The best order of 9 unequal ions on a ring

9 classical particles move on a circle of radius 1: 7 of kind A (charge q = 3) and 2 of kind B (charge q = 4). A pair at chord distance r adds qq′/r. Find the order in the ground state, and enclose its energy E₀.

Bounds, including the cost of other orders, are rounded outwards (lower ones down, upper ones up), and the closest rival's energy down and its slack up. Percentages come from the printed bounds.

Clusters first. Each pair is best off diametrically opposite, which gives AA 21 × 4.5, AB 14 × 6, BB 1 × 8. So E₀ ≥ 186.5. The sum of a triple's three such pair energies has the minimum (certified as below) AAA 15.588 (×35), AAB 19.019 (×42), ABB 23.051 (×7). Each pair lies in 7 triples, and dividing the total by 7 gives E₀ ≥ 215.10. The 126 clusters of 4, divided by 21, give 237.58. The 126 clusters of 5, divided by 35, give 256.15.

In a fixed cyclic order a pair's angle θ stays between 0 and 2π, and with r = 2 sin(θ/2) its energy has a second derivative of at least (1/8)qq′. Under shifts δ with Σqδ = 0, the pairs' Taylor terms ½ × (1/8)qq′(δ − δ′)² add up to (29/16)Σqδ², as Σq = 29. So trial angles with net torques G (per radian) bound their whole order by E ≥ E_trial − Σ (4/29)G²/q. Take AAAABAAAB at 0, 38.15, 76.16, 114.31, 156.62, 198.95, 237.16, 275.36, 317.69 degrees. For each later particle, a row gives the distance, the pair energy and the torque on that particle, each calculated from the angles.
A₁ | 0.6536, 13.7696557, 19.91029 | 1.2335, 7.2961795, 4.65593 | 1.6803, 5.3562445, 1.72891 | 1.9585, 6.1270869, 0.63387 | 1.9727, 4.5622403, −0.38071 | 1.7563, 5.1244092, −1.3958 | 1.3465, 6.6837905, −3.67012 | 0.7218, 16.6254626, −21.48153
A₂ | 0.6513, 13.8184886, 20.06022 | 1.2335, 7.2961795, 4.65593 | 1.7185, 6.9826508, 2.07836 | 1.972, 4.5639129, 0.38596 | 1.9725, 4.5626396, −0.38197 | 1.7559, 5.125628, −1.39758 | 1.2917, 9.2899746, −5.49077
A₃ | 0.6536, 13.7696557, 19.91029 | 1.2917, 9.2899746, 5.49077 | 1.7559, 5.125628, 1.39758 | 1.9726, 4.5625729, 0.38176 | 1.972, 4.5639129, −0.38596 | 1.7185, 6.9826508, −2.07836
A₄ | 0.7218, 16.6254626, 21.48153 | 1.3465, 6.6837905, 3.67012 | 1.7564, 5.1241656, 1.39544 | 1.9727, 4.5622403, 0.38071 | 1.9585, 6.1270869, −0.63387
B₅ | 0.7221, 16.6179678, 21.46071 | 1.2928, 9.2823167, 5.47848 | 1.721, 6.9728898, 2.06434 | 1.9728, 8.1104132, 0.67606
A₆ | 0.6546, 13.7488391, 19.84654 | 1.237, 7.2759378, 4.6222 | 1.721, 6.9728898, 2.06434
A₇ | 0.6544, 13.7523039, 19.85714 | 1.2926, 9.283273, 5.48001
A₈ | 0.7221, 16.6179678, 21.46071
particle | G | slack
A₁ | −0.00084 | 3.2×10⁻⁸
A₂ | 0.00014 | 9.0×10⁻¹⁰
A₃ | 0.00007 | 2.3×10⁻¹⁰
A₄ | 0.0012 | 6.6×10⁻⁸
B₅ | 0.00494 | 8.4×10⁻⁷
A₆ | 0.00058 | 1.5×10⁻⁸
A₇ | −0.0127 | 7.4×10⁻⁶
A₈ | 0.01002 | 4.6×10⁻⁶
B₉ | −0.00341 | 4.0×10⁻⁷
The rows' pair energies sum to 65.5450692 + 51.639474 + 44.2943949 + 39.1227459 + 40.9835875 + 27.9976667 + 23.0355769 + 16.6179678. The minimum for AAAABAAAB is therefore in [309.236469, 309.236483].

trial for AAAABAAAB | lower | upper | gap/E₀
equal spacing | 303.6 | 309.8 | 2.0%
equilibrium rounded to 5° | 298 | 310 | 3.9%
equilibrium rounded to 1° | 309.04 | 309.26 | 0.071%
equilibrium rounded to 0.1° | 309.2339 | 309.2367 | 0.00091%
Measured from the final upper bound, the cluster bounds leave 40%, 30%, 23% and 17%.

The closest rival, AAAAABAAB, taken at 0, 38.14, 76.09, 114.05, 152.18, 194.5, 236.89, 275.29, 317.68, has the torques 0.0047, −0.0132, 0.0108, −0.0111, 0.0064, 0.0029, −0.0063, 0.0068, −0.0011, so it can't go below its energy less its slack, 309.24008 − 0.00003 = 309.24005. Certifying all 4 orders (up to rotation and reflection) at their equilibria, in interval arithmetic, took under 0.01 s.
rank | order | spacings, each to the nearest degree | E, at least
1 | AAAABAAAB | 38, 38, 38, 42, 42, 38, 38, 42, 42 | 309.236482
2 | AAAAABAAB | 38, 38, 38, 38, 42, 42, 38, 42, 42 | 309.24008
3 | AAAAAABAB | 38, 38, 38, 38, 38, 42, 43, 43, 42 | 309.2515
4 | AAAAAAABB | 38, 38, 38, 38, 38, 38, 43, 47, 43 | 309.2984
The first equilibrium's energy is at most 309.236483. So 309.236482 ≤ E₀ ≤ 309.236483, and the ground state is AAAABAAAB. Any inequivalent order costs at least 0.0035 more, about 0.0011% of E₀.